The best constant in an uncertainty relation for ⟨r³⟩

(a) For a particle in three dimensions and ħ = 1, let K be the infimum of ⟨p²⟩⟨r³⟩^(2/3) over states with angular momentum ℓ = 1. Enclose K, and compare it with Heisenberg's 25/4 for ⟨p²⟩⟨r²⟩.
(b) For a particle in three dimensions and ħ = 1, let K be the infimum of ⟨p²⟩⟨r³⟩^(2/3) over states with angular momentum ℓ = 3. Enclose K, and compare it with Heisenberg's 81/4 for ⟨p²⟩⟨r²⟩.

Bounds are rounded outwards (lower ones down, upper ones up). Gaps and percentages come from the rounded numbers as printed.

(a) Dilating a state turns ⟨p²⟩ + ⟨r³⟩ into ⟨p²⟩/s² + s³⟨r³⟩. Minimizing over dilations shows that for H = p² + V, with V = r³, the lowest energy E₀ with angular momentum ℓ = 1 satisfies K = (3·2^(2/3)·5^(1/3)/25)E₀^(5/3). Writing ψ = rYf(r), with Y a spherical harmonic, makes f a radial function in 5 dimensions, with ∇²f = f″ + 4f′/r and weight r⁴.

For real W(r), integrating ‖f′ + Wf‖² by parts gives H = A†A + U, with A = d/dr + W and U = V + div W − W², where div W = W′ + 4W/r (it is enough to treat f that vanish near r = 0). As A†A ≥ 0, E₀ ≥ inf U, and a number lies under U if the difference can be written with no negative term.

With W = ar, U = r³ − a²r² + 5a, and inf U is largest near a = 1.41. For W = 7r/5,
  div W = 7 and W² = 49r²/25
  U = r³ − 49r²/25 + 7
  U − 147/25 = r³ − 49r²/25 + 28/25 = (r − 4/3)²(r + 17/75) + (12/25)(r − 11/9)² ≥ 0
so E₀ ≥ 147/25 = 5.88. Hence K ≥ (3·2^(2/3)·5^(1/3)/25)(147/25)^(5/3) > 6.23.

Upper bound. The mean energy of any trial state is at least E₀. The state f = e^(−a²r²/2) has ⟨rⁿ⁺²⟩/⟨rⁿ⟩ = (n + 5)/(2a²) and ⟨r⟩ = 8/(3√π·a), and kinetic energy 5a²/2. So ⟨H⟩ = 5a²/2 + 8/(√π·a³), which has a minimum near a = 1.22, and a = 6/5 gives E₀ ≤ 18/5 + 125/(27√π) < 6.212. The same formula turns that into K ≤ (3·2^(2/3)·5^(1/3)/25)(6.212)^(5/3) < 6.84.

Power means grow with the power, so Heisenberg's relation gives K ≥ 25/4 = 6.25, which beats completing the square here.

So 6.25 ≤ K ≤ 6.84, a gap of 8.7% of K itself. Numerically (uncertified) K ≈ 6.801. On the same scale the lower bounds 6.23 and 6.25 miss it by 8.4% and 8.1%, and the upper by 0.57%.

(b) Minimizing over dilations shows that for H = p² + V, with V = r³, the lowest energy E₀ with angular momentum ℓ = 3 satisfies K = (3·2^(2/3)·5^(1/3)/25)E₀^(5/3). Writing ψ = r³Yf(r), with Y a spherical harmonic, makes f a radial function in 9 dimensions, with ∇²f = f″ + 8f′/r and weight r⁸.

For real W(r), integrating ‖f′ + Wf‖² by parts gives H = A†A + U, with A = d/dr + W and U = V + div W − W², where div W = W′ + 8W/r (it is enough to treat f that vanish near r = 0).

With W = ar, U = r³ − a²r² + 9a, and inf U is largest near a = 1.59. For W = 8r/5,
  div W = 72/5 and W² = 64r²/25
  U = r³ − 64r²/25 + 72/5
  U − 119/10 = r³ − 64r²/25 + 5/2 = (r − 5/3)²(r + 7/30) + (27/50)(r − 50/27)² ≥ 0
so E₀ ≥ 119/10 = 11.9. Hence K ≥ (3·2^(2/3)·5^(1/3)/25)(119/10)^(5/3) > 20.20.

Upper bound. The state f = e^(−a²r²/2) has ⟨rⁿ⁺²⟩/⟨rⁿ⟩ = (n + 9)/(2a²) and ⟨r⟩ = 128/(35√π·a), and kinetic energy 9a²/2. So ⟨H⟩ = 9a²/2 + 128/(7√π·a³), which has a minimum near a = 1.28, and a = 32/25 gives E₀ ≤ 4608/625 + 15625/(1792√π) < 12.293. The same formula turns that into K ≤ (3·2^(2/3)·5^(1/3)/25)(12.293)^(5/3) < 21.33.

Power means grow with the power, so Heisenberg's relation gives K ≥ 81/4 = 20.25, which beats completing the square here.

So 20.25 ≤ K ≤ 21.33, a gap of 5.1% of K itself. Numerically (uncertified) K ≈ 21.272. On the same scale the lower bounds 20.20 and 20.25 miss it by 5.0% and 4.8%, and the upper by 0.27%.